Width of the first band of the optical superlattice 2.5 cos 4x + 3 cos 6x

An atom on the infinite line has H = −d²/dx² + V with V = 2.5 cos 4x + 3 cos 6x, of period π, in recoil units. Bound the width of band 1, counting the lowest as 1.

Bounds are rounded outwards (lower ones down, upper ones up). Percentages, and bounds on the width for this V, come from the printed numbers.

V is even, so by Floquet theory gap n lies between the levels aₙ and bₙ that grow out of cos nx and sin nx. Band 1 runs from a₀ to min(a₁, b₁), and bounding all three as below shows that these are a₀ and a₁. Subdividing the period proves V ≥ v = −4.54, against −5.5 from the amplitudes alone.

a₀ is the lowest level among 1, cos 2x, cos 4x, …, where
V × 1 = 2.5 cos 4x + 3 cos 6x
V cos 2x = 1.25 cos 2x + 1.5 cos 4x + 1.25 cos 6x + 1.5 cos 8x
V cos 4x = 1.25 + 1.5 cos 2x + 1.25 cos 8x + 1.5 cos 10x
V cos 6x = 1.5 + 1.25 cos 2x + 1.25 cos 10x + 1.5 cos 12x
Twice the mean of f(H − E)g, for f and g up to cos 6x, is the matrix

  [−2E, 0, 2.5, 3]
  [0, 5.25 − E, 1.5, 1.25]
  [2.5, 1.5, 16 − E, 0]
  [3, 1.25, 0, 36 − E]

At E = −0.3255 its pivots in Gaussian elimination (exact in sign) are 0.651, 5.58, 6.32 and −0.0201. As one is negative, min–max gives a₀ < −0.3255. On the omitted waves H − E ≥ q² + v − E, where q ≥ 8 is the wave number. So the Schur complement is at least the matrix minus Σ uuᵀ/(q² + v − E), with u each wave's column of couplings. For the lower bound take E = −0.3264:

omitted | u | denominator
cos 8x | (0, 1.5, 1.25, 0) | 64 − 4.54 + 0.3264 = 59.7864
cos 10x | (0, 0, 1.5, 1.25) | 100 − 4.54 + 0.3264 = 95.7864
cos 12x | (0, 0, 0, 1.5) | 144 − 4.54 + 0.3264 = 139.7864

The entries that change are
(2, 2): 5.5764 − 2.25/59.7864 ≈ 5.53877
(2, 3): 1.5 − 1.875/59.7864 ≈ 1.46864
(3, 3): 16.3264 − 1.5625/59.7864 − 2.25/95.7864 ≈ 16.27678
(3, 4): 0 − 1.875/95.7864 ≈ −0.01957
(4, 4): 36.3264 − 1.5625/95.7864 − 2.25/139.7864 ≈ 36.29399

The pivots become 0.653, 5.54, 6.31 and 0.0201. As none is negative, a₀ ≥ −0.3264.

a₁ is the lowest level among cos x, cos 3x, cos 5x, …, where
V cos x = 1.25 cos 3x + 2.75 cos 5x + 1.5 cos 7x
V cos 3x = 1.25 cos x + 1.5 cos 3x + 1.25 cos 7x + 1.5 cos 9x
V cos 5x = 2.75 cos x + 1.25 cos 9x + 1.5 cos 11x
V cos 7x = 1.5 cos x + 1.25 cos 3x + 1.25 cos 11x + 1.5 cos 13x
Up to cos 7x the matrix is

  [1 − E, 1.25, 2.75, 1.5]
  [1.25, 10.5 − E, 0, 1.25]
  [2.75, 0, 25 − E, 0]
  [1.5, 1.25, 0, 49 − E]

At E = 0.4978 its pivots are 0.502, 6.89, 2.64 and −0.0157. As one is negative, a₁ < 0.4978. For the lower bound take E = 0.496:

omitted | u | denominator
cos 9x | (0, 1.5, 1.25, 0) | 81 − 4.54 − 0.496 = 75.964
cos 11x | (0, 0, 1.5, 1.25) | 121 − 4.54 − 0.496 = 115.964
cos 13x | (0, 0, 0, 1.5) | 169 − 4.54 − 0.496 = 163.964

The entries that change are
(2, 2): 10.004 − 2.25/75.964 ≈ 9.97438
(2, 3): 0 − 1.875/75.964 ≈ −0.02468
(3, 3): 24.504 − 1.5625/75.964 − 2.25/115.964 ≈ 24.46403
(3, 4): 0 − 1.875/115.964 ≈ −0.01617
(4, 4): 48.504 − 1.5625/115.964 − 2.25/163.964 ≈ 48.47680

The pivots become 0.504, 6.87, 2.64 and 0.124. As none is negative, a₁ ≥ 0.496.

So 0.8215 ≤ a₁ − a₀ ≤ 0.8242. With other numbers of waves in each sector:

waves | a₀ | a₁ | uncertainty/width | time
1 | [−0.55, 0.01] | [0.20, 1.01] | 167% | 7 ms
2 | [−0.43, 0.01] | [0.42, 0.84] | 105% | 7 ms
3 | [−0.35, −0.19] | [0.492, 0.535] | 25% | 3 ms
4 | [−0.32633, −0.32557] | [0.4960, 0.4978] | 0.31% | 7 ms
5 | [−0.32633, −0.32565] | [0.49617, 0.49653] | 0.13% | 6 ms
6 | [−0.326294, −0.326237] | [0.4961845, 0.4961930] | 0.0080% | 2 ms
7 | [−0.32629145, −0.32629125] | [0.49618480, 0.49618513] | 6.4×10⁻⁵% | 8 ms

The width therefore lies in [0.82247605, 0.82247658], about 82% of the free value 1 − 0. Against a₁ ≈ 0.4961848 (from a more precise calculation), the upper bound from four waves, 0.4977883, is 0.0016035 too high and the lower one, 0.4960937, is 0.0000911 too low. Using the smallest denominator throughout would leave it 0.0002862 too low. Aronszajn's projection of V − v on the same waves leaves it 0.0000532 too low.

A band's Wannier function is centred on x = 0 if its two edges have the same parity, and on π/2 otherwise (Kohn, Zak). Certified with up to 24 waves, and rounded outwards:

band | bottom | top | centre
1 | a₀ ≥ −0.33 | a₁ ≤ 0.50 | 0
2 | b₁ ≥ 0.70 | b₂ ≤ 2.50 | 0
3 | a₂ ≥ 4.98 | b₃ ≤ 7.69 | π/2

Changing one amplitude:

amplitude of cos 6x | width of band 1
−3 | [0.822, 0.823]
0 | [0.938, 0.939]
1.5 | [0.882, 0.883]
3 | [0.822, 0.823]
6 | [0.693, 0.694]
9 | [0.565, 0.566]